Temple and Schur bounds for Fe₃ as a sulfide-bridged triangle

Sites 1, 3 are Fe²⁺ (s = 2); site 2 is Fe³⁺ (s = 5/2). H = Σ J Sᵢ·Sⱼ over 3 bonds (model values, cm⁻¹):
J = 150 on 1–3
J = 120 on 1–2
J = 110 on 2–3
Bound E(S), the lowest energy of total spin S, and find the ground state's spin.

Bounds are rounded outwards (lower ones down, upper ones up), and the terms of Schur's sum are rounded up. Errors and differences come from the printed numbers.

With S(…) summing spins, H is H₀ = 150 S₁·S₃ + 110 S(1,3)·S₂ plus V = 10 S₁·S₂. If S(1,3) has spin a, H₀ has Kambe's levels ε = 20 a(a+1) + 55 S(S+1) − 1381.25. Also 10 S₁·S₂ ≥ −10×2×(5/2 + 1) = −70.

By Weyl, a sector's nth level is at least its nth ε − 70; ρ is this bound for n = 2. Its first Kambe state has ⟨H⟩ = η ≥ E, where each bond of V adds J × projection factors × the dot product of the groups it joins. V's squared elements w to other states follow from 6j symbols, and only nonzero ones are listed. Temple gives E ≥ η − Σw/(ρ − η) if η < ρ. The Schur complement gives E ≥ L if L < ρ and Σ w/(ε − 70 − L) ≤ η − L.

S = 3/2, 4 multiplets: a = 1 at ε = −1135, 2 at −1055, 3 at −935, 4 at −775.
  η = −1135 + 10×(1/2)×(−7/2) = −1152.5, and ρ = −1125.
  To a = 2 at −1055: w = 10²×441/80 = 551.25
  Temple: E ≥ −1152.5 − 551.25/27.5 ≥ −1172.55.
  Schur: L = −1165.96 works, as 551.25/40.96 ≤ 13.459 ≤ 13.46.

S = 1/2, 2 multiplets: a = 2 at ε = −1220, 3 at −1100.
  η = −1220 + 10×(1/2)×(−7) = −1255, and ρ = −1170.
  To a = 3 at −1100: w = 10²×1 = 100
  Temple: E ≥ −1255 − 100/85 ≥ −1256.18.
  Schur: L = −1256.17 works, as 100/86.17 ≤ 1.161 ≤ 1.17.

Diagonalization certifies −1159.8198 ≤ E(3/2) ≤ −1159.8197. Errors from that upper end, relative to η − E ≈ −1152.5 + 1159.8197 = 7.3197, with Schur and Ritz keeping the lowest Kambe states exactly:
  Weyl: ≥ −1205 (617%)
  Temple: ≥ −1172.55 (174%)
  1 state: ≥ −1165.96 (84%), ≤ −1152.5 (100%)
  2 states: ≥ −1159.852 (0.44%), ≤ −1159.64 (2.5%)
  3 states: ≥ −1159.8198 (<0.01%), ≤ −1159.8194 (<0.01%)
With the true second level, about −1078.67, in place of ρ, Temple's formula would give −1152.5 − 551.25/73.83 ≈ −1159.97, an error of 2.1%.

For other spins Weyl gives E(5/2) ≥ −970 from a = 0, E(7/2) ≥ −545 from a = 1, E(9/2) ≥ 30 from a = 2, and no less for the rest. So S = 1/2 is lowest, by between −1159.8198 + 1255 = 95.1802 and −1159.8197 + 1256.17 = 96.3503 cm⁻¹.